Raising a lower bound a few operators at a time: one C=C bond and one lone pair of vinyl acetate with its H7–C1–C2–O3 dihedral at 80°

Vinyl acetate (C₄H₆O₂, SMILES C=COC(C)=O, with its heavy atoms numbered from the left), turned about its C1–C2 bond so that the dihedral H7–C1–C2–O3 is 80° (from 0°). Bond lengths in Å: C1–C2 1.32. We keep 6 electrons in 5 localized RHF/6-31G* orbitals, and freeze the other 40. Filled in the mean field: 1 = σ(C1–C2), 2 = p(O3), 3 = π(C1–C2). Empty: 4 = π*(C1–C2), 5 = σ*(C1–C2).

Let a_p and b_p remove an up and a down electron from orbital p, and E_pq = a_p†a_q + b_p†b_q. Then H = Σ h_pq E_pq + ½ Σ (pq|rs) (E_pq E_rs − δ_qr E_ps) is defined by these rounded integrals, with h_pq = h_qp and (pq|rs) = (qp|rs) = (rs|pq). Any others are set to zero. That can drop small repulsion integrals, apart from their mean field, which we add to h. With that and the rounding, this H is only a model of the active space. Energies are in millihartree.
h11 = −3239, h22 = −2390, h33 = −2271, h44 = −2140, h55 = −1868, h12 = −10, h13 = −34, h14 = 11, h15 = 57, h23 = −94, h24 = 42, h34 = 109, h35 = 14, h45 = −36
(11|11) = 781, (11|22) = 289, (11|33) = 514, (11|44) = 519, (11|55) = 691, (22|22) = 693, (22|33) = 260, (22|44) = 352, (22|55) = 287, (33|33) = 455, (33|44) = 444, (33|55) = 499, (44|44) = 509, (44|55) = 518, (55|55) = 670
(13|13) = 61, (14|14) = 28, (15|15) = 143, (23|23) = 6, (24|24) = 38, (34|34) = 117, (35|35) = 29, (45|45) = 40
(11|12) = 5, (11|14) = 4, (11|15) = −14, (11|23) = 12, (11|24) = −45, (11|34) = −14, (11|35) = −4, (11|45) = 3, (22|12) = −4, (22|13) = 17, (22|14) = −9, (22|15) = −40, (22|24) = 93, (22|34) = −63, (22|45) = 11, (33|12) = 4, (33|15) = 22, (33|23) = 4, (33|24) = −36, (33|34) = 28, (33|35) = −5, (44|12) = 4, (44|13) = 8, (44|14) = −7, (44|15) = −37, (44|23) = 18, (44|24) = −30, (44|34) = −44, (44|35) = −6, (44|45) = 8, (55|12) = 4, (55|23) = 10, (55|24) = −45, (55|35) = −5
(12|14) = −5, (12|35) = −5, (13|14) = −8, (13|23) = 3, (13|25) = −6, (13|34) = −3, (13|35) = 8, (13|45) = 43, (14|34) = 5, (14|35) = 25, (14|45) = −12, (15|23) = −17, (15|24) = 4, (15|34) = 97, (23|24) = −7, (23|34) = −22, (24|34) = 3, (25|45) = −6

E₀ is the lowest energy of this finite-basis H for N↑ = 3 up and N↓ = 3 down electrons. Write u_p = a_p†a_p and d_p = b_p†b_p for the occupations. ⟨H⟩ is linear in the moments, the expectation values of normal-ordered products, which make up the reduced density matrices (RDMs). As H is real, we can take the state to be real, so that a product and its adjoint have the same moment. We also average every state over exchanging up and down, so that ⟨d1⟩ = ⟨u1⟩ and so on. Minimizing ⟨H⟩ over all values of the moments that meet a chosen set of necessary conditions is a semidefinite program, and gives a lower bound (the variational 2-RDM method, or bootstrap).

The N-representability conditions that we impose are:
- Sum rules: ⟨(N↑ − 3)X⟩ = ⟨(N↓ − 3)X⟩ = 0, where X is 1, a_p†a_q or b_p†b_q.
- Box bounds: a product of occupations has a moment between 0 and 1, and any other moment is within ±0.5.
- ⟨A†A⟩ ≥ 0 for each single operator A that is a product of one or two creators or annihilators.
- The square O†O has ⟨O†O⟩ ≥ 0 for every real combination O of the operators in a chosen basis, so that their moment matrix ⟨A†B⟩ is positive semidefinite. It has a block for each way of changing N↑ and N↓, up to exchanging them: a†a (with b†b and 1), a†b, aa, ba, a†a†, a†b†, a and a†. Complete blocks give the P (pair), Q (hole pair) and G (particle–hole) conditions.

This H is small enough to diagonalize, so we do that first. To make a trial state, we take the main kets of the exact lowest state, and optimize and round their amplitudes. This trial state, which we don't normalize, gives an upper bound. In its kets, pq creates the singlet pair a_p†b_q† + a_q†b_p†, and pp creates a_p†b_p†.
ψ = 500|11 22 33⟩ − 76|11 22 44⟩ − 25|22 33 55⟩ − 14|15 22 34⟩ − 13|11 22 34⟩ − 11|11 33 44⟩ + 11|13 22 45⟩ − 8|11 22 55⟩ − 7|22 33 44⟩ + 6|22 44 55⟩ + 3|13 22 44⟩ − 3|15 22 44⟩
Its energy is U ≈ −9794.171, and its correlation energy, counted from its first ket, is 41. The orbitals hold 1.99, 2.00, 1.95, 0.06 and 0.01 electrons, each rounded separately. By the gap we mean U minus the lower bound, and by a gain or loss a rise or fall of the lower bound. We also solve with complete blocks beforehand, and use that bound and E₀ to judge our progress and decide when to stop.

We start from 20 operators, and add 36 by a quick search that, after each solve, takes the candidate with the highest estimated gain per operator. That gives this basis:
Complete blocks: aa, a†a†
Block a†a: a1†a3, a1†a4, a5†a4, b2†b5, b3†b1, b3†b5, b4†b5
Block a†b: a1†b1, a1†b4, a1†b5, a2†b4, a3†b2, a3†b3, a3†b4, a4†b1, a4†b4, a5†b5
Block ba: b3a1, b4a1, b1a3, b5a3, b4a4, b3a5, b4a5
Block a†b†: a2†b1†, a2†b2†, a2†b3†, a2†b4†, a2†b5†, a3†b1†, a3†b3†, a3†b5†, a4†b1†, a4†b2†, a4†b4†, a5†b5†
The bound is then −10074.0.

At each step we look for single operators or small groups that would rule out the current minimizer, and shortlist them, mainly by cheap estimates that use ψ. We try each candidate by solving again, and keep the one that raises the bound most per operator. Those that we show or work through are picked afterwards: the winner, and a sample that favours large gains and violations. Choices are made before rounding, and ties or very near ties are broken arbitrarily. Gains, losses and computed bounds follow from the rounded gaps, so a very small gain or loss shows as zero. Moments, matrix entries, weights and other diagnostics are each rounded from unrounded values, so they can disagree in the last digits, or show as zero when small. Numbers are computed in floating point unless they are called proved. Proved bounds are rounded outwards, and the windows between them come from the printed numbers, as do percentages. By the minimizer we mean the optimal moments, taken near their analytic centre if they aren't unique.

The dual solution is a certificate: it writes ⟨H⟩ as the bound plus nonnegative terms, such as weighted squares. A term's slack is its value in ψ, so the slacks add up to the gap and show where the bound, or ψ, falls short. In a tight certificate, an operator's square can therefore have a large weight only if the operator nearly annihilates ψ. A certificate's split into squares isn't unique, so squares that we quote in different places can come from different splits.

Step 1. The gap is 279.8. We try 31 candidates, and show 14.
Slack in each block or other part of the certificate, leaving out any that rounds to zero: box bounds 190, single operators 5, a†a 5, a†b 7, ba 38, a†a† 25, a†b† 10.
(a) The minimizer has ⟨a1†b1†b4a2⟩ = 0.5 (0.00 in ψ; coefficient −20 in ⟨H⟩, counting every term with this moment), ⟨u1⟩ = 0.96, ⟨u4⟩ = 0.09, ⟨u1d2⟩ = 0.96 and ⟨u1d4⟩ = 0.09. For O = a1†b4 + a2†b1,
⟨O†O⟩ = [⟨u4⟩ − ⟨u1d4⟩] + [⟨u1⟩ − ⟨u1d2⟩] − 2⟨a1†b1†b4a2⟩ = 0.00 + 0.00 − 1.00 = −1.00, against less than 0.01 in ψ.
Adding a2†b1 would constrain ⟨a1†b1†b4a2⟩ and ⟨d1a1†a2⟩, whose box-bound terms have slack 10 + 2 = 12. It gains 12.5.
(b) The minimizer has ⟨a1†b2†b4a5⟩ = −0.5 (0.00 in ψ; coefficient 16 in ⟨H⟩) and ⟨u4d5⟩ = 0.06. For O = b4a5 + 0.4 b2a1,
⟨O†O⟩ = ⟨u4d5⟩ + 0.16⟨u1d2⟩ + 0.8⟨a1†b2†b4a5⟩ = 0.060 + 0.154 − 0.400 = −0.186, against 0.16 in ψ.
Adding b2a1 would constrain ⟨a1†b2†b4a5⟩, whose box-bound term has slack 8. It gains 9.0.
Gains from other candidates: a1†a2 → 10.0; a2†a1 → 10.0; b2†b1 → 10.1; b3†b4 → 9.5; a2†b2 → 6.3; a2†b3 → 11.4; a3†b1 → 10.5; b3a4 → 10.4; a1†b1† → 124.3; a1†b5† → 12.5; a4†b5† → 14.5; a5†b2† → 9.9.
We keep a1†b1†, which puts a pair into σ(C1–C2). Since a1†b1† puts an electron into the nearly full σ(C1–C2), it nearly annihilates ψ, and its square averages to only 0.0027 there. The new certificate has a1†b1† in the square of a1†b1† + 0.22 a5†b5† + 0.15 a3†b3† + 0.04 a4†b4† + …, with weight 657, and its cross terms with a1†b1† supply all of the coefficient 286 of ⟨a1†b1†b5a5⟩ in ⟨H⟩.

Step 2. The gap is 155.5. We try 30 candidates, and show 12.
Slack by part: box bounds 49, single operators 5, a†a 3, a†b 6, ba 36, a†a† 31, a†b† 26.
Terms with most slack, taking at most one from each block: the square of b4a5 + 0.24 b3a1 + 0.14 b3a5 + 0.06 b1a3 + … with weight 810 has 29; the square of a1†a3† + 0.24 a1†a4† − 0.23 a4†a5† − 0.07 a3†a5† + … with weight 626 has 24.
(a) The minimizer has ⟨a1†b5†b3a2⟩ = 0.5 (0.00 in ψ; coefficient −20 in ⟨H⟩). For A = a1†b5† and B = a2†b3†,
⟨A†A⟩ = 1 − ⟨u1⟩ − ⟨u5⟩ + ⟨u1d5⟩ = 0
⟨A†B⟩ = ⟨a1†b5†b3a2⟩ = 0.5, ⟨B†B⟩ = 1 − ⟨u2⟩ − ⟨u3⟩ + ⟨u2d3⟩ = 0
So O = A − B has ⟨O†O⟩ = −1.0, against less than 0.01 in ψ.
Adding a1†b5† gains 12.7.
(b) The minimizer has ⟨a1†b2†b4a5⟩ = −0.5 (0.00 in ψ; coefficient 16 in ⟨H⟩), ⟨u2⟩ = 1.00, ⟨u4⟩ = 0.08, ⟨u1d4⟩ = 0.08 and ⟨u2d5⟩ = 0.05. For O = a1†b4 − 0.4 a5†b2,
⟨O†O⟩ = [⟨u4⟩ − ⟨u1d4⟩] + 0.16[⟨u2⟩ − ⟨u2d5⟩] + 0.8⟨a1†b2†b4a5⟩ = 0.00 + 0.15 − 0.40 = −0.25, against 0.16 in ψ.
Adding a5†b2 gains 7.7.
(c) The minimizer has ⟨u1⟩ = 0.95, ⟨u5⟩ = 0.06, ⟨u1d2⟩ = 0.95 and ⟨u4d5⟩ = 0.06. For O = a2†b1† + 0.4 a4†b5†,
⟨O†O⟩ = [1 − ⟨u1⟩ − ⟨u2⟩ + ⟨u1d2⟩] + 0.16[1 − ⟨u4⟩ − ⟨u5⟩ + ⟨u4d5⟩] + 0.8⟨a1†b2†b4a5⟩ = 0.00 + 0.15 − 0.40 = −0.25, against 0.16 in ψ.
Adding a4†b5† gains 25.6.
Gains from other candidates: a2†a1 → 10.1; a1†b3 → 13.8; a2†b3 → 10.5; a5†b3 → 20.0; a5†b4 → 7.1; b3a4 → 10.7; a1†b3† → 10.8; a3†b4† → 12.8; a5†b1† → 6.1.
We keep a4†b5†, which puts a pair into π*(C1–C2) and σ*(C1–C2).

In tables, O combines the new operators, and perhaps some already in the basis, so that its square has a negative average at the minimizer.

Step 3. The gap is 129.9. We try 30 candidates, and show 9.
The off-diagonal moments that lower the minimizer's energy most, relative to ψ, are ⟨a3†a4⟩ = −0.19 (−0.02 in ψ; coefficient 436 in ⟨H⟩), ⟨a1†b3†b4a5⟩ = −0.18 (−0.05 in ψ; coefficient 388 in ⟨H⟩), ⟨a1†a3†a5a4⟩ = 0.20 (0.03 in ψ; coefficient −288 in ⟨H⟩) and ⟨a1†b1†b5a5⟩ = −0.15 (−0.05 in ψ; coefficient 286 in ⟨H⟩).
The minimizer has ⟨a2†b3†b2a3⟩ = −0.5 (0.00 in ψ; coefficient 12 in ⟨H⟩), ⟨u2⟩ = 1.00, ⟨u3⟩ = 0.91 and ⟨u2d3⟩ = 0.91. For O = a2†b3† + a3†b2†,
⟨O†O⟩ = 2[1 − ⟨u2⟩ − ⟨u3⟩ + ⟨u2d3⟩] + 2⟨a2†b3†b2a3⟩ = 0.00 − 1.00 = −1.00, against 0 in ψ.
Adding a3†b2† gains 6.0.
Other candidates:
add | O | ⟨O†O⟩ | in ψ | gain
a2†a1 | a2†a1 − b3†b5 | −1.0 | <0.01 | 10.0
a1†b3 | a1†b3 − a4†b4 | −1.0 | 0.01 | 14.1
a5†b1 | a3†b2 + 0.5 a5†b1 | −0.17 | 0.27 | 8.0
b5a2 | b5a2 − 0.5 b3a1 | −0.23 | 0.25 | 9.6
b3a4 | b3a4 + 0.9 b4a1 | −0.84 | 0.025 | 10.9
a1†b3† | a1†b3† − a2†b5† | −1.0 | <0.01 | 13.3
a1†b5† | a1†b5† − a2†b3† | −1.0 | <0.01 | 13.0
a3†b4† | a3†b4† + a4†b1† | −1.0 | 0.01 | 15.7
We keep a3†b4†, which puts a pair into π(C1–C2) and π*(C1–C2). Since a3†b4† puts an electron into the nearly full π(C1–C2), it nearly annihilates ψ, and its square averages to only 0.0041 there. The new certificate has a3†b4† in the square of a3†b4† + 0.24 a2†b4† − 0.2 a2†b3† + 0.04 a4†b1† + …, with weight 242, and its cross terms with a3†b4† supply all of the coefficient 20 of ⟨a1†b4†b3a4⟩ in ⟨H⟩.

Step 4. The gap is 114.2. We try 30 candidates, and show 10.
Terms with most slack: the square of a1†a3† − 0.2 a4†a5† + 0.12 a1†a4† − 0.1 a3†a5† + … with weight 662 has 21; the square of a1†b1† + 0.18 a3†b3† + 0.17 a5†b5† + 0.15 a3†b1† + … with weight 802 has 12.
(a) The minimizer has ⟨a1†b3†b4a5⟩ = −0.17 (−0.05 in ψ; coefficient 388 in ⟨H⟩), ⟨a1†b3†b5a4⟩ = −0.11 (−0.02 in ψ; coefficient 100 in ⟨H⟩), ⟨u1d3⟩ = 0.91, ⟨u4d5⟩ = 0.046, ⟨a1†b3†b1a3⟩ = −0.01 and ⟨a4†b5†b4a5⟩ = −0.018. For O = b5a4 + b4a5 + 0.3 b3a1 + 0.3 b1a3,
⟨O†O⟩ = 2⟨u4d5⟩ + 0.18⟨u1d3⟩ + 2⟨a4†b5†b4a5⟩ + 1.2⟨a1†b3†b5a4⟩ + 1.2⟨a1†b3†b4a5⟩ + 0.18⟨a1†b3†b1a3⟩ = 0.092 + 0.164 − 0.036 − 0.132 − 0.204 − 0.002 = −0.118, against 0.10 in ψ.
Adding b5a4 gains 5.5.
(b) The minimizer has ⟨a1†b3†b5a2⟩ = 0.5 (0.00 in ψ; coefficient −20 in ⟨H⟩) and ⟨u2d5⟩ = 0.05. For O = b5a2 − 0.5 b3a1,
⟨O†O⟩ = ⟨u2d5⟩ + 0.25⟨u1d3⟩ − ⟨a1†b3†b5a2⟩ = 0.05 + 0.23 − 0.50 = −0.22, against 0.25 in ψ.
Adding b5a2 gains 9.4.
Gains from other candidates: a2†a1 → 10.3; a2†b3 → 10.4; a5†b4 → 3.5; a1†b3† → 13.3; a1†b5† → 11.5; a3†b2† and a5†b1† → 24.1; a5†b1† → 7.8; a5†b2† → 10.0.
We keep a1†b3†, which puts a pair into σ(C1–C2) and π(C1–C2).

If a square averages to −v at the minimizer, forcing it up to zero should raise the bound by about kv²/2, where k is its stiffness. A new operator often gains more than that, since it allows other squares too. One extra solve gives the stiffness of every square: 1/k = gᵀ(∇²Φ)⁻¹g, where g is the gradient of that average with respect to the independent moments, and Φ = −μ Σ log det is the interior-point solver's barrier, summed over the blocks and scalar inequalities, at the central path's point with μ = gap/200. These estimates can be a poor guide, so we leave them out at steps where box bounds account for much of the gap, and out of a step's table, or its set of worked examples, if that has an estimate far above the gap.

Step 5. The gap is 100.9. We try 27 candidates, and show 13.
Slack by part: box bounds 20, single operators 4, a†a 3, a†b 4, aa 1, ba 9, a†a† 25, a†b† 35.
(a) The minimizer has ⟨a2†b3†b2a3⟩ = −0.5 (0.00 in ψ; coefficient 12 in ⟨H⟩), ⟨u2⟩ = 1.00, ⟨u3⟩ = 0.92, ⟨u2d2⟩ = 1.00 and ⟨u3d3⟩ = 0.88. For O = a2†b2 − a3†b3,
⟨O†O⟩ = [⟨u2⟩ − ⟨u2d2⟩] + [⟨u3⟩ − ⟨u3d3⟩] + 2⟨a2†b3†b2a3⟩ = 0.00 + 0.04 − 1.00 = −0.96, against less than 0.01 in ψ.
Adding a2†b2 would give the enlarged matrix the lowest eigenvalue −0.48, whose eigenvector's square has stiffness 270, which suggests a gain of 31. It gains 6.1.
(b) The minimizer has ⟨a1†b5†b3a2⟩ = 0.5 (0.00 in ψ; coefficient −20 in ⟨H⟩), ⟨u1⟩ = 0.96, ⟨u5⟩ = 0.04, ⟨u1d5⟩ = 0.00 and ⟨u2d3⟩ = 0.92. For O = a1†b5† − a2†b3†,
⟨O†O⟩ = [1 − ⟨u1⟩ − ⟨u5⟩ + ⟨u1d5⟩] + [1 − ⟨u2⟩ − ⟨u3⟩ + ⟨u2d3⟩] − 2⟨a1†b5†b3a2⟩ = 0.00 + 0.00 − 1.00 = −1.00, against less than 0.01 in ψ.
Adding a1†b5† would give eigenvalue −0.71 and stiffness 98, so we expect 25. It gains 15.4.
(c) The minimizer has ⟨a1†a3†a5a4⟩ = 0.186 (0.03 in ψ; coefficient −288 in ⟨H⟩), ⟨a1†b5†b3a4⟩ = −0.036 (0.00 in ψ; coefficient 100 in ⟨H⟩), ⟨u4⟩ = 0.082, ⟨u5⟩ = 0.042, ⟨u1u4⟩ = 0.043, ⟨u3u5⟩ = 0.001 and ⟨a1†b1†b4a4⟩ = 0.00. For O = b3†b5 + 0.6 a1†a4 − 0.2 b4†b1,
⟨O†O⟩ = [⟨u5⟩ − ⟨u3u5⟩] + 0.36[⟨u4⟩ − ⟨u1u4⟩] + 0.04[⟨u1⟩ − ⟨u1u4⟩] + 1.2⟨a1†b5†b3a4⟩ − 0.4⟨a1†a3†a5a4⟩ − 0.24⟨a1†b1†b4a4⟩ = 0.041 + 0.014 + 0.037 − 0.043 − 0.074 + 0.000 = −0.025, against 0.032 in ψ.
Adding b4†b1 would give eigenvalue −0.019 and stiffness 9300, so we expect 1.7. It gains 2.1.
Gains from other candidates: u1, a1†a2 and u4 → 14.0; a1†a2 → 9.9; u4 → 3.9; a5†a3 → 2.2; b5†b4 → 3.2; a1†b3 → 3.8; b5a1 → 4.6; b4a3 → 4.7; a4†b3† → 6.3; a5†b1† → 8.0.
We keep a1†b5†, which puts a pair into σ(C1–C2) and σ*(C1–C2).

Step 6. The gap is 85.5. We try 29 candidates, and show 10.
(a) The minimizer has ⟨a1†b4†b3a5⟩ = −0.044 (0.01 in ψ; coefficient 388 in ⟨H⟩), ⟨a1†b4†b5a3⟩ = −0.041 (0.00 in ψ; coefficient 172 in ⟨H⟩), ⟨u1d4⟩ = 0.068, ⟨u3d5⟩ = 0.039, ⟨a1†b4†b1a4⟩ = 0.000 and ⟨a3†b5†b3a5⟩ = 0.017. For O = b5a3 + b3a5 + 0.9 b4a1 + 0.9 b1a4,
⟨O†O⟩ = 2⟨u3d5⟩ + 1.62⟨u1d4⟩ + 2⟨a3†b5†b3a5⟩ + 3.6⟨a1†b4†b5a3⟩ + 3.6⟨a1†b4†b3a5⟩ + 1.62⟨a1†b4†b1a4⟩ = 0.078 + 0.110 + 0.034 − 0.148 − 0.158 + 0.000 = −0.084, against 0.047 in ψ.
Adding b1a4 would give eigenvalue −0.025 and stiffness 8300, so we expect 2.6. It gains 2.9.
(b) The minimizer has ⟨a1†b5†b3a4⟩ = −0.036 (0.00 in ψ; coefficient 100 in ⟨H⟩), ⟨u4⟩ = 0.082 (0.03 in ψ), ⟨u5⟩ = 0.040 (0.006 in ψ), ⟨u1⟩ = 0.960, ⟨u3⟩ = 0.919, ⟨u1d5⟩ = 0.001 and ⟨u3d4⟩ = 0.007. For O = a5†b1† + 0.9 a3†b4†,
⟨O†O⟩ = [1 − ⟨u1⟩ − ⟨u5⟩ + ⟨u1d5⟩] + 0.81[1 − ⟨u3⟩ − ⟨u4⟩ + ⟨u3d4⟩] + 1.8⟨a1†b5†b3a4⟩ = 0.001 + 0.005 − 0.065 = −0.059, against 0.0053 in ψ.
Adding a5†b1† would give eigenvalue −0.047 and stiffness 100, so we expect 0.1. It gains 6.4.
Gains from other candidates: a2†a3 and b2†b3 → 6.1; a3†a5, a4†a1 and d5 → 4.1; a3†a5 and d5 → 1.0; a2†b2 → 6.1; b5a4 → 2.3; a3†b2† → 6.2; a4†b3† → 5.6; a5†b4† → 5.0.
We keep a5†b1†, which puts a pair into σ(C1–C2) and σ*(C1–C2).

Step 7. The gap is 79.1. We try 33 candidates, and show 11.
Terms with most slack: the square of a1†a3† − 0.18 a4†a5† − 0.09 a3†a5† + 0.06 a1†a2† + … with weight 808 has 17; the square of a3†b1† + 0.71 a1†b1† + 0.2 a1†b3† + 0.18 a4†b5† + … with weight 506 has 13; 12(0.5 + ⟨a2†b3†b2a3⟩) has 6.
(a) The minimizer has ⟨d4a3†a5⟩ = 0.13 (0.00 in ψ; coefficient −24 in ⟨H⟩), ⟨u3d4⟩ = 0.01 and ⟨u4d5⟩ = 0.03. For O = b4a3 − 0.9 b4a5,
⟨O†O⟩ = ⟨u3d4⟩ + 0.81⟨u4d5⟩ − 1.8⟨d4a3†a5⟩ = 0.01 + 0.02 − 0.23 = −0.20, against 0.007 in ψ.
Adding b4a3 would give eigenvalue −0.12 and stiffness 64, so we expect 0.5. It gains 0.6. The new minimizer satisfies this square mainly by moving ⟨d4a3†a5⟩ from 0.13 to 0.00.
(b) The minimizer has ⟨a1†b2†b5a3⟩ = 0.031 (0.000 in ψ; coefficient −24 in ⟨H⟩), ⟨u2u5⟩ = 0.032 (0.006 in ψ), ⟨u1⟩ = 0.968, ⟨u5⟩ = 0.032 and ⟨u1u3⟩ = 0.948. For O = a2†a5 − 0.7 b3†b1,
⟨O†O⟩ = [⟨u5⟩ − ⟨u2u5⟩] + 0.49[⟨u1⟩ − ⟨u1u3⟩] − 1.4⟨a1†b2†b5a3⟩ = 0.000 + 0.010 − 0.043 = −0.033, against 0.013 in ψ.
Adding a2†a5 would give eigenvalue −0.023 and stiffness 1300, so we expect 0.3. It gains 0.9.
(c) The minimizer has ⟨a2†b3†b2a3⟩ = −0.5 (0.00 in ψ; coefficient 12 in ⟨H⟩), ⟨u2⟩ = 1.00, ⟨u3⟩ = 0.95, ⟨u2d2⟩ = 1.00 and ⟨u3d3⟩ = 0.94. For O = a2†b2 − a3†b3,
⟨O†O⟩ = [⟨u2⟩ − ⟨u2d2⟩] + [⟨u3⟩ − ⟨u3d3⟩] + 2⟨a2†b3†b2a3⟩ = 0.00 + 0.01 − 1.00 = −0.99, against less than 0.01 in ψ.
Adding a2†b2 would give eigenvalue −0.50 and stiffness 370, so we expect 46. It gains 6.1.
Gains from other candidates: a3†a4, a5†a1, b1†b5 and b4†b3 → 30.4; u4 → 0.4; u5 → 0.5; b1†b5 → 0.3; b5a4 → 1.8; a3†b2† → 6.4; a4†b3† → 1.2; a5†b4† → 3.5.
We keep a3†a4, a5†a1, b1†b5 and b4†b3.

Step 8. The gap is 48.7. We try 28 candidates, and show 12.
(a) The minimizer has ⟨a2†b3†b2a3⟩ = −0.5 (0.00 in ψ; coefficient 12 in ⟨H⟩), ⟨u2⟩ = 1.00, ⟨u3⟩ = 0.95 and ⟨u2d3⟩ = 0.95. For O = a2†b3† + a3†b2†,
⟨O†O⟩ = 2[1 − ⟨u2⟩ − ⟨u3⟩ + ⟨u2d3⟩] + 2⟨a2†b3†b2a3⟩ = 0.00 − 1.00 = −1.00, against 0 in ψ.
Adding a3†b2† would give eigenvalue −0.50 and stiffness 610, so we expect 76, except that a gain can't exceed the gap. It gains 6.0.
(b) The minimizer has ⟨a1†b3†b4a5⟩ = −0.14 (−0.05 in ψ; coefficient 388 in ⟨H⟩) and ⟨a1†a3†a5a4⟩ = 0.09 (0.03 in ψ; coefficient −288 in ⟨H⟩). For A = b1†b5, B = a4†a3, C = a5†a1 and D = b4†b3,
⟨A†A⟩ = ⟨u5⟩ − ⟨u1u5⟩ = 0.022
⟨A†B⟩ = ⟨a1†b3†b4a5⟩ = −0.139, ⟨B†B⟩ = ⟨u3⟩ − ⟨u3u4⟩ = 0.95
⟨A†C⟩ = ⟨a1†b1†b5a5⟩ = −0.103, ⟨B†C⟩ = −⟨a1†a4†a5a3⟩ = −0.02, ⟨C†C⟩ = ⟨u1⟩ − ⟨u1u5⟩ = 0.98
⟨A†D⟩ = −⟨a1†a3†a5a4⟩ = −0.092, ⟨B†D⟩ = ⟨a3†b4†b3a4⟩ = −0.01, ⟨C†D⟩ = ⟨a1†b4†b3a5⟩ = 0.02, ⟨D†D⟩ = ⟨u3⟩ − ⟨u3u4⟩ = 0.95
So O = A + 0.1B + 0.1C + 0.1D has ⟨O†O⟩ = −0.016, against 0.010 in ψ.
Adding a4†a3 would give eigenvalue −0.019 and stiffness 72000, so we expect 13. It gains 14.6.
(c) The minimizer has ⟨u2d2⟩ = 1.00 and ⟨u3d3⟩ = 0.93. For O = a2†b2 − a3†b3,
⟨O†O⟩ = [⟨u2⟩ − ⟨u2d2⟩] + [⟨u3⟩ − ⟨u3d3⟩] + 2⟨a2†b3†b2a3⟩ = 0.00 + 0.02 − 1.00 = −0.98, against less than 0.01 in ψ.
Adding a2†b2 would give eigenvalue −0.49 and stiffness 460, so we expect 55, except that a gain can't exceed the gap. It gains 6.0.
Gains from other candidates: a1†a5 → 13.8; a3†a2 and b3†b2 → 5.5; u4 → 1.4; b5†b4 → 1.2; a3†b5 → 3.0; a5†b3 → 3.3; b3a4 and b5a4 → 4.8; b5a4 → 4.5; a4†b3† → 3.2.
We keep a4†a3, which moves an electron from π(C1–C2) to π*(C1–C2).

Step 9. The gap is 34.1. We try 28 candidates, and show 10.
Terms with most slack: the square of b1†b5 + 0.15 a3†a4 + 0.1 a4†a3 + 0.09 b4†b3 + … with weight 1318 has 6; 12(0.5 + ⟨a2†b3†b2a3⟩) has 6.
(a) The minimizer has ⟨a2†b3†b2a3⟩ = −0.5 (0.00 in ψ; coefficient 12 in ⟨H⟩), ⟨u2⟩ = 1.00, ⟨u3⟩ = 0.96, ⟨u2d2⟩ = 1.00 and ⟨u3d3⟩ = 0.95. For O = a2†b2 − a3†b3,
⟨O†O⟩ = [⟨u2⟩ − ⟨u2d2⟩] + [⟨u3⟩ − ⟨u3d3⟩] + 2⟨a2†b3†b2a3⟩ = 0.00 + 0.01 − 1.00 = −0.99, against less than 0.01 in ψ.
Adding a2†b2 would give eigenvalue −0.50 and stiffness 680, so we expect 85, except that a gain can't exceed the gap. It gains 6.0.
(b) The minimizer has ⟨a1†a4†a5a3⟩ = 0.018 (−0.010 in ψ; coefficient −216 in ⟨H⟩), ⟨a1†b3†b4a5⟩ = −0.092 (−0.05 in ψ; coefficient 388 in ⟨H⟩), ⟨a3†b3†b4a4⟩ = −0.177 (−0.147 in ψ; coefficient 234 in ⟨H⟩), ⟨u4⟩ = 0.045, ⟨u5⟩ = 0.019, ⟨u1u5⟩ = 0.000 and ⟨u3u4⟩ = 0.001. For O = b1†b5 + b3†b4 + 0.3 a4†a3,
⟨O†O⟩ = [⟨u5⟩ − ⟨u1u5⟩] + [⟨u4⟩ − ⟨u3u4⟩] + 0.09[⟨u3⟩ − ⟨u3u4⟩] − 2⟨a1†a4†a5a3⟩ + 0.6⟨a1†b3†b4a5⟩ + 0.6⟨a3†b3†b4a4⟩ = 0.019 + 0.044 + 0.086 − 0.036 − 0.055 − 0.106 = −0.048, against 0.021 in ψ.
Adding b3†b4 would give eigenvalue −0.041 and stiffness 8600, so we expect 7.2. It gains 9.0.
Gains from other candidates: a1†a5 → 8.9; a2†a3 and b2†b3 → 6.2; u4, u5 and b5†b3 → 2.6; a4†a5 → 0.7; b5†b4 → 1.2; b4a3 → 0.9; b5a4 → 4.7; a3†b2† → 6.1.
We keep b3†b4, which moves an electron from π*(C1–C2) to π(C1–C2). The new certificate has b3†b4 in the square of b1†b5 + 0.25 b3†b4 + 0.18 a3†a4 + 0.11 a4†a3 + …, with weight 1092, and its cross terms with b3†b4 supply 63 of the coefficient 234 of ⟨a3†b3†b4a4⟩ in ⟨H⟩.

Step 10. The gap is 25.10. We try 27 candidates, and show 9.
Terms with most slack: 12(0.5 + ⟨a2†b3†b2a3⟩) has 6; the square of b1†b5 + 0.25 b3†b4 + 0.18 a3†a4 + 0.11 a4†a3 + … with weight 1100 has 3.8; the square of a1†b3† + 0.81 a3†b1† − 0.67 a1†b5† + 0.51 a3†b3† + … with weight 144 has 2.4.
(a) The minimizer has ⟨a2†b3†b2a3⟩ = −0.5 (0.00 in ψ; coefficient 12 in ⟨H⟩), ⟨u2⟩ = 1.00, ⟨u3⟩ = 0.96, ⟨u2d2⟩ = 1.00 and ⟨u3d3⟩ = 0.95. For O = a2†b2 − a3†b3,
⟨O†O⟩ = [⟨u2⟩ − ⟨u2d2⟩] + [⟨u3⟩ − ⟨u3d3⟩] + 2⟨a2†b3†b2a3⟩ = 0.00 + 0.01 − 1.00 = −0.99, against less than 0.01 in ψ.
Adding a2†b2 gains 6.04.
(b) The minimizer has ⟨d4a3†a5⟩ = 0.139 (0.00 in ψ; coefficient −24 in ⟨H⟩), ⟨u3⟩ = 0.961, ⟨u4⟩ = 0.040, ⟨u5⟩ = 0.01, ⟨u3d4⟩ = 0.004, ⟨u4d5⟩ = 0.01 and ⟨a3†a5⟩ = −0.009. For O = a4†b3† − 0.2 a4†b5†,
⟨O†O⟩ = [1 − ⟨u3⟩ − ⟨u4⟩ + ⟨u3d4⟩] + 0.04[1 − ⟨u4⟩ − ⟨u5⟩ + ⟨u4d5⟩] − 0.4[⟨d4a3†a5⟩ − ⟨a3†a5⟩] = 0.0030 + 0.0384 − 0.0592 = −0.0178, against 0.043 in ψ.
Adding a4†b3† gains 1.09.
(c) The minimizer has ⟨a2†b3†b2a3⟩ = −0.5 (0.00 in ψ; coefficient 12 in ⟨H⟩). For A = a2†b3† and B = a3†b2†,
⟨A†A⟩ = 1 − ⟨u2⟩ − ⟨u3⟩ + ⟨u2d3⟩ = 0.00
⟨A†B⟩ = ⟨a2†b3†b2a3⟩ = −0.5, ⟨B†B⟩ = 1 − ⟨u2⟩ − ⟨u3⟩ + ⟨u2d3⟩ = 0.00
So O = A + B has ⟨O†O⟩ = −1.0, against 0 in ψ.
Adding a3†b2† gains 6.10.
Gains from other candidates: a2†a3 and b2†b3 → 6.23; a4†a5 → 1.94; u5 → 0.74; a3†b5 → 0.55; b5a4 → 3.27; a1†b4† → 0.87.
We keep a3†b2†, which puts a pair into p(O3) and π(C1–C2).

Step 11. The gap is 19.00. We try 27 candidates, and show 8.
Slack by part: single operators 1.9, a†a 5.4, a†b 2.0, ba 1.9, a†a† 1.4, a†b† 6.4.
Off the diagonal, the energy is lowered most by ⟨a3†a4⟩ = −0.044 (−0.021 in ψ; coefficient 436 in ⟨H⟩), ⟨a1†a3†a5a4⟩ = 0.059 (0.027 in ψ; coefficient −288 in ⟨H⟩), ⟨a1†b3†b4a5⟩ = −0.069 (−0.049 in ψ; coefficient 388 in ⟨H⟩) and ⟨a1†b3†b5a4⟩ = −0.08 (−0.02 in ψ; coefficient 100 in ⟨H⟩).
add | lowest eigenvector of the enlarged matrix | eigenvalue −v | eigenvector's square in ψ | k | kv²/2 | gain
a1†a5 | 0.7 a1†a5 + 0.6 b1†b5 − 0.3 a3†a4 − 0.3 b3†b4 + … | −0.0094 | 0.0030 | 20000 | 0.88 | 2.89
u4, u5, b5†b3 | 0.7 b3†b5 + 0.5 u5 − 0.5 u4 + 0.1 b5†b3 + … | −0.20 | 0.023 | 21 | 0.42 | 3.38
a4†a5 | 0.6 a4†a5 + 0.6 b4†b5 + 0.5 b3†b1 − 0.09 a1†a3 + … | −0.014 | 0.0040 | 19000 | 1.9 | 1.98
b5†b1 | 0.7 a3†a4 + 0.7 b3†b4 + 0.1 a1†a4 + 0.09 b5†b1 + … | −0.0068 | 0.0045 | 13000 | 0.30 | 0.85
a3†b5 | 0.7 a3†b5 − 0.7 a5†b5 + 0.07 a3†b3 − 0.05 a4†b1 + … | −0.14 | 0.002 | 53 | 0.52 | 0.53
b5a4 | 0.7 b5a4 + 0.7 b4a5 − 0.2 b4a1 + 0.1 b3a5 + … | −0.022 | 0.0065 | 15000 | 3.6 | 3.32
b5a5 | 0.7 b5a5 + 0.5 b5a3 + 0.5 b3a5 + … | −0.20 | 0.003 | 26 | 0.52 | 0.43
a5†b4† | 0.8 a3†b4† − 0.4 a3†b1† − 0.4 a1†b3† − 0.2 a5†b4† + … | −0.032 | 0.025 | 650 | 0.33 | 4.41
We keep a5†b4†, which puts a pair into π*(C1–C2) and σ*(C1–C2). The new certificate has a5†b4† in the square of a3†b1† + 0.62 a1†b3† + 0.27 a3†b5† + 0.1 a5†b4† + …, with weight 304, and its cross terms with a5†b4† supply 59 of the coefficient 100 of ⟨a1†b3†b5a4⟩ in ⟨H⟩.

Step 12. The gap is 14.59. We try 30 candidates.
Terms with most slack: the square of b1†b5 + 0.2 b3†b4 + 0.17 a3†a4 − 0.11 b4†b5 + … with weight 1231 has 3.0; the square of a1†b5† + 0.62 a5†b1† + 0.56 a3†b4† − 0.56 a3†b1† + … with weight 205 has 1.9.
As a check, we then solve for each operator not yet in block a†a, with these gains: the constant → 0.18; u1 → 0.24; a1†a2 → 0.00; a1†a5 → 2.30; a2†a1 → 0.17; u2 → 0.18; a2†a3 → 0.21; a2†a4 → 0.31; a2†a5 → 0.12; a3†a1 → 1.52; a3†a2 → 0.05; u3 → 0.38; a3†a5 → 0.77; a4†a1 → 0.37; a4†a2 → 0.01; u4 → 1.30; a4†a5 → 1.23; a5†a2 → 0.00; a5†a3 → 0.72; u5 → 0.08; d1 → 0.23; b1†b2 → 0.00; b1†b3 → 0.59; b1†b4 → 0.35; b2†b1 → 0.04; d2 → 0.18; b2†b3 → 0.19; b2†b4 → 0.29; b3†b2 → 0.00; d3 → 0.33; b4†b1 → 0.17; b4†b2 → 0.09; d4 → 0.74; b5†b1 → 0.62; b5†b2 → 0.00; b5†b3 → 0.05; b5†b4 → 1.49; d5 → 0.09.
The best of these is also the best of our candidates. We keep a1†a5, which moves an electron from σ*(C1–C2) to σ(C1–C2).

Step 13. The gap is 12.29. We try 29 candidates, and show 8.
Off the diagonal, the energy is lowered most by ⟨a1†b1†b5a5⟩ = −0.072 (−0.050 in ψ; coefficient 286 in ⟨H⟩), ⟨a3†b3†b4a4⟩ = −0.164 (−0.147 in ψ; coefficient 234 in ⟨H⟩) and ⟨a3†a4⟩ = −0.030 (−0.021 in ψ; coefficient 436 in ⟨H⟩).
add | eigenvector | −v | in ψ | k | kv²/2 | gain
a2†a5 | 0.8 a2†a5 − 0.5 b3†b5 − 0.4 b4†b5 − 0.2 b3†b1 + … | −0.0078 | 0.00090 | 79 | <0.01 | 0.14
a3†a5 | 0.6 a3†a5 − 0.6 b2†b5 + 0.4 b4†b5 + 0.3 b3†b5 + … | −0.0088 | 0.00060 | 2400 | 0.09 | 0.79
d4 | 0.8 b1†b5 + 0.4 a1†a5 − 0.3 d4 − 0.3 a1†a3 + … | −0.0050 | 0.0042 | 62000 | 0.78 | 1.53
b5†b4 | 0.8 a1†a3 + 0.4 b5†b4 + 0.3 a5†a4 − 0.2 a1†a4 + … | −0.0059 | 0.0030 | 44000 | 0.77 | 0.99
a5†b1 | 0.9 a1†b5 − 0.3 a3†b3 + 0.2 a3†b2 − 0.06 a5†b1 + … | −0.0029 | 0.0023 | 44000 | 0.19 | 0.30
b5a4 | 0.6 b4a5 + 0.6 b5a4 + 0.3 b3a5 − 0.3 b4a1 + … | −0.0090 | 0.0024 | 18000 | 0.73 | 1.36
a1†b4† | 0.7 a1†b4† − 0.4 a4†b1† + 0.4 a1†b3† + 0.4 a3†b5† + … | −0.0075 | 0.0024 | 21000 | 0.59 | 1.18
a4†b3† | 0.7 a4†b3† + 0.6 a2†b1† + 0.4 a3†b4† + 0.2 a4†b1† + … | −0.0073 | 0.0036 | 1400 | 0.04 | 0.45
We keep d4, which counts the down electrons in π*(C1–C2).

Step 14. The gap is 10.76. We try 28 candidates, and show 6.
Slack by part: single operators 1.0, a†a 2.6, a†b 1.7, ba 0.8, a†a† 1.2, a†b† 3.5.
Terms with most slack: the square of b1†b5 + 0.24 a1†a5 + 0.17 a3†a4 + 0.11 b3†b4 + … with weight 1249 has 1.8; the square of a3†b3† + 0.86 a1†b1† + 0.35 a2†b2† + 0.27 a3†b1† + … with weight 272 has 1.3.
add | eigenvector | −v | in ψ | k | kv²/2 | gain
u1 | 0.6 b3†b4 + 0.6 a3†a4 − 0.4 a1†a5 + 0.05 u1 + … | −0.0025 | 0.0019 | 47000 | 0.15 | 0.25
u3 | 0.6 a3†a4 + 0.6 b3†b4 − 0.4 a1†a5 + 0.05 u3 + … | −0.0024 | 0.0016 | 49000 | 0.14 | 0.26
b5†b1 | 0.5 a1†a5 + 0.5 a3†a4 + 0.5 b3†b4 + 0.08 b5†b1 + … | −0.0041 | 0.0026 | 120000 | 1.0 | 1.47
a4†b5 | 0.7 a4†b5 − 0.5 a4†b4 + 0.4 a5†b5 − 0.1 a3†b4 + … | −0.0088 | 0.0045 | 2100 | 0.08 | 0.14
a5†b1 | 0.9 a1†b5 − 0.3 a3†b3 + 0.2 a3†b2 − 0.05 a5†b1 + … | −0.0027 | 0.0021 | 47000 | 0.17 | 0.24
b5a4 | 0.7 b4a5 + 0.6 b5a4 + 0.3 b3a5 + 0.2 b4a4 + … | −0.0086 | 0.0025 | 12000 | 0.44 | 0.91
We keep b5†b1, which moves an electron from σ(C1–C2) to σ*(C1–C2). To see why a1†a5 and b5†b1 go together, note that a1†a5|22 33 55⟩ = b5†b1|11 22 33⟩. These kets have amplitudes −25 and 500 in ψ, so they cancel in a1†a5 + 0.05 b5†b1. Its square averages to 0.0032 in ψ, against 0.0058 for a1†a5 alone.

Step 15. The gap is 9.29. We try 30 candidates, and show 12.
(a) The minimizer has ⟨a1†b4†b5a3⟩ = −0.012 (−0.004 in ψ; coefficient 172 in ⟨H⟩), ⟨a4†b5†b4a5⟩ = −0.004 (0.002 in ψ; coefficient 80 in ⟨H⟩), ⟨a1†a4†a5a3⟩ = −0.0132 (−0.0098 in ψ; coefficient −216 in ⟨H⟩), ⟨u1⟩ = 0.991, ⟨u5⟩ = 0.009, ⟨u1u3⟩ = 0.959, ⟨u4u5⟩ = 0.002 and ⟨a1†b3†b1a3⟩ = 0.004. For O = a4†a5 + b4†b5 + 0.5 a3†a1 + 0.5 b3†b1,
⟨O†O⟩ = 2[⟨u5⟩ − ⟨u4u5⟩] + 0.5[⟨u1⟩ − ⟨u1u3⟩] + 2⟨a4†b5†b4a5⟩ + 2⟨a1†a4†a5a3⟩ + 2⟨a1†b4†b5a3⟩ + 0.5⟨a1†b3†b1a3⟩ = 0.014 + 0.016 − 0.008 − 0.026 − 0.024 + 0.002 = −0.026, against 0.0014 in ψ.
Adding a3†a1 and a4†a5 would give eigenvalue −0.012 and stiffness 26000, so we expect 1.9. They gain 1.87, and separately they gain 0.64 and 0.84.
(b) The minimizer has ⟨a1†b2†b5a3⟩ = 0.005 (0.000 in ψ; coefficient −24 in ⟨H⟩) and ⟨a1†b4†b5a3⟩ = −0.012 (−0.004 in ψ; coefficient 172 in ⟨H⟩). For A = b2†b5, B = b4†b5 and C = a3†a1,
⟨A†A⟩ = ⟨u5⟩ − ⟨u2u5⟩ = 0.0006
⟨A†B⟩ = −⟨u5a2†a4⟩ = 0.0008, ⟨B†B⟩ = ⟨u5⟩ − ⟨u4u5⟩ = 0.0070
⟨A†C⟩ = ⟨a1†b2†b5a3⟩ = 0.0047, ⟨B†C⟩ = ⟨a1†b4†b5a3⟩ = −0.0116, ⟨C†C⟩ = ⟨u1⟩ − ⟨u1u3⟩ = 0.032
So O = A − 0.5B − 0.3C has ⟨O†O⟩ = −0.0019, against 0.0025 in ψ.
Adding a3†a1 would give eigenvalue −0.0033 and stiffness 59000, so we expect 0.32. It gains 0.64.
Gains from other candidates: b1†b4 → 0.26; b5†b4 → 0.98; a4†b5 → 0.23; a5†b1 → 0.61; b3a3 and b5a4 → 0.58; b4a3 → 0.02; b5a4 → 0.55; b5a4 and b5a5 → 0.58; b5a5 → 0.15; a1†b4† → 1.08.
We keep a1†b4†, which puts a pair into σ(C1–C2) and π*(C1–C2).

Step 16. The gap is 8.21. We try 32 candidates, and show 10.
Off the diagonal, the energy is lowered most by ⟨a1†b3†b4a5⟩ = −0.060 (−0.049 in ψ; coefficient 388 in ⟨H⟩), ⟨a1†b1†b5a5⟩ = −0.065 (−0.050 in ψ; coefficient 286 in ⟨H⟩), ⟨a3†a4⟩ = −0.030 (−0.021 in ψ; coefficient 436 in ⟨H⟩) and ⟨a3†b3†b4a4⟩ = −0.157 (−0.147 in ψ; coefficient 234 in ⟨H⟩).
add | eigenvector | −v | in ψ | k | kv²/2 | gain
a3†a1, a4†a5 | 0.6 a4†a5 + 0.5 b4†b5 − 0.4 b2†b5 + 0.4 a3†a1 + … | −0.0082 | 0.0014 | 15000 | 0.50 | 0.88
u3 | 0.7 a3†a4 + 0.7 b3†b4 − 0.1 d4 + 0.05 u3 + … | −0.0023 | 0.0011 | 43000 | 0.11 | 0.18
a3†a5 | 0.7 a3†a5 − 0.6 b2†b5 + 0.4 b3†b5 − 0.1 d4 + … | −0.0057 | 0.00078 | 2500 | 0.04 | 0.32
b2†b4 | 0.7 b2†b4 + 0.4 b3†b4 + 0.4 a1†a5 + 0.3 a3†a4 + … | −0.0039 | 0.0016 | 34000 | 0.26 | 0.40
b5†b4 | 0.8 a1†a3 + 0.4 a5†a4 + 0.2 b5†b4 − 0.2 a1†a4 + … | −0.0019 | 0.0023 | 61000 | 0.11 | 0.31
a4†b5 | 0.7 a4†b5 + 0.5 a5†b5 − 0.5 a4†b4 + 0.1 a1†b1 + … | −0.011 | 0.0035 | 2000 | 0.12 | 0.12
a5†b1 | 0.9 a1†b5 + 0.3 a3†b2 + 0.2 a4†b4 − 0.06 a5†b1 + … | −0.0031 | 0.0025 | 24000 | 0.12 | 0.22
b1a1, b3a3, b5a5 | 0.8 b5a5 + 0.5 b4a4 + 0.2 b5a3 + 0.2 b3a5 + … | −0.017 | 0.0014 | 610 | 0.09 | 1.54
b5a5 | 0.7 b5a5 − 0.5 b4a5 + 0.4 b5a3 + 0.3 b3a5 + … | −0.0090 | 0.0022 | 270 | 0.01 | 0.06
a5†b3† | 0.7 a2†b1† − 0.4 a5†b3† − 0.4 a4†b1† + 0.3 a1†b4† + … | −0.0060 | 0.0021 | 9900 | 0.18 | 0.34
We keep b1a1, b3a3 and b5a5. Note that b5a5|22 33 55⟩ = b1a1|11 22 33⟩. These kets have amplitudes −25 and 500 in ψ, so they cancel in b5a5 + 0.05 b1a1. Its square averages to 0.00027 in ψ, against 0.0028 for b5a5 alone. The new certificate has b1a1 in the square of b5a5 + 0.42 b4a4 + 0.08 b3a3 + 0.07 b1a1 + …, with weight 195, and its cross terms with b1a1 supply 11 of the coefficient 56 of ⟨a1†b1†b4a4⟩ in ⟨H⟩.

With 21 operators added, the bound is −9800.84 and the gap is 6.67. We stop here to keep the program small.

To judge what completing one block would gain, we can add up kv²/2 over the negative eigenvectors that it would have at the last minimizer:
block | lowest eigenvalue | Σ kv²/2 | gain
a†a | −0.0084 | 0.04 | 3.72
a†b | −0.0062 | 0.01 | 0.79
ba | −0.0028 | <0.01 | 0.69
a†b† | −0.0062 | <0.01 | 0.36
Completing every block, which gives all of P, Q and G, would leave a gap of 1.381. Adding the T1 and T2 conditions as well, ⟨O†O + OO†⟩ ≥ 0 for every cubic O, would leave 0.213.

To see which of the first 15 choices still matter, we take each out of the final basis in turn:
operators | gain when added | loss if removed now
a1†b1† | 124.3 | 15.59
a4†b5† | 25.6 | 11.00
a3†b4† | 15.7 | 2.13
a1†b3† | 13.3 | 13.09
a1†b5† | 15.4 | 2.84
a5†b1† | 6.4 | 1.53
a3†a4, a5†a1, b1†b5, b4†b3 | 30.4 | 28.4
a4†a3 | 14.6 | 4.93
b3†b4 | 9.0 | 0.11
a3†b2† | 6.10 | 6.13
a5†b4† | 4.41 | 3.70
a1†a5 | 2.30 | 3.76
d4 | 1.53 | 1.31
b5†b1 | 1.47 | 1.72
a1†b4† | 1.08 | 0.50

The sum-of-squares certificate for the conditions that we chose, rounded to rational numbers and verified in exact arithmetic, proves E₀ ≥ −9800.84. These are some of its main squares:
weight | operator | slack
685 | a1†b1† + 0.14 a3†b3† + 0.07 a5†b5† + 0.03 a4†b4† + … | 0.2
549 | b1†b5 + 0.87 a1†a5 + 0.33 a3†a4 + 0.16 b3†b4 + … | 0.6
418 | a3†b3† + 0.16 a4†b4† − 0.06 a4†b2† − 0.05 a2†b4† + … | 0.1
314 | a1†b3† + 0.77 a3†b1† − 0.53 a4†b1† + 0.37 a1†b4† + … | 0.7
205 | b4†b5 + 0.48 b3†b1 − 0.33 a1†a3 − 0.22 b2†b5 + … | 0.3
195 | b5a5 + 0.41 b4a4 + 0.08 b3a3 + 0.07 b1a1 + … | 0.1
Note that a1†b1†|22 33 55⟩ = a5†b5†|11 22 33⟩. These kets have amplitudes −25 and 500 in ψ, so they cancel in a1†b1† + 0.05 a5†b5†. Its square averages to 0.00021 in ψ, against 0.0027 for a1†b1† alone.

With the trial state, we have proved −9800.84 ≤ E₀ ≤ −9794.17, a window of 6.67, or 16% of ψ's correlation energy. Our earlier diagonalization gave E₀ ≈ −9794.38, so the lower bound is off by 6.46 and the upper by 0.21.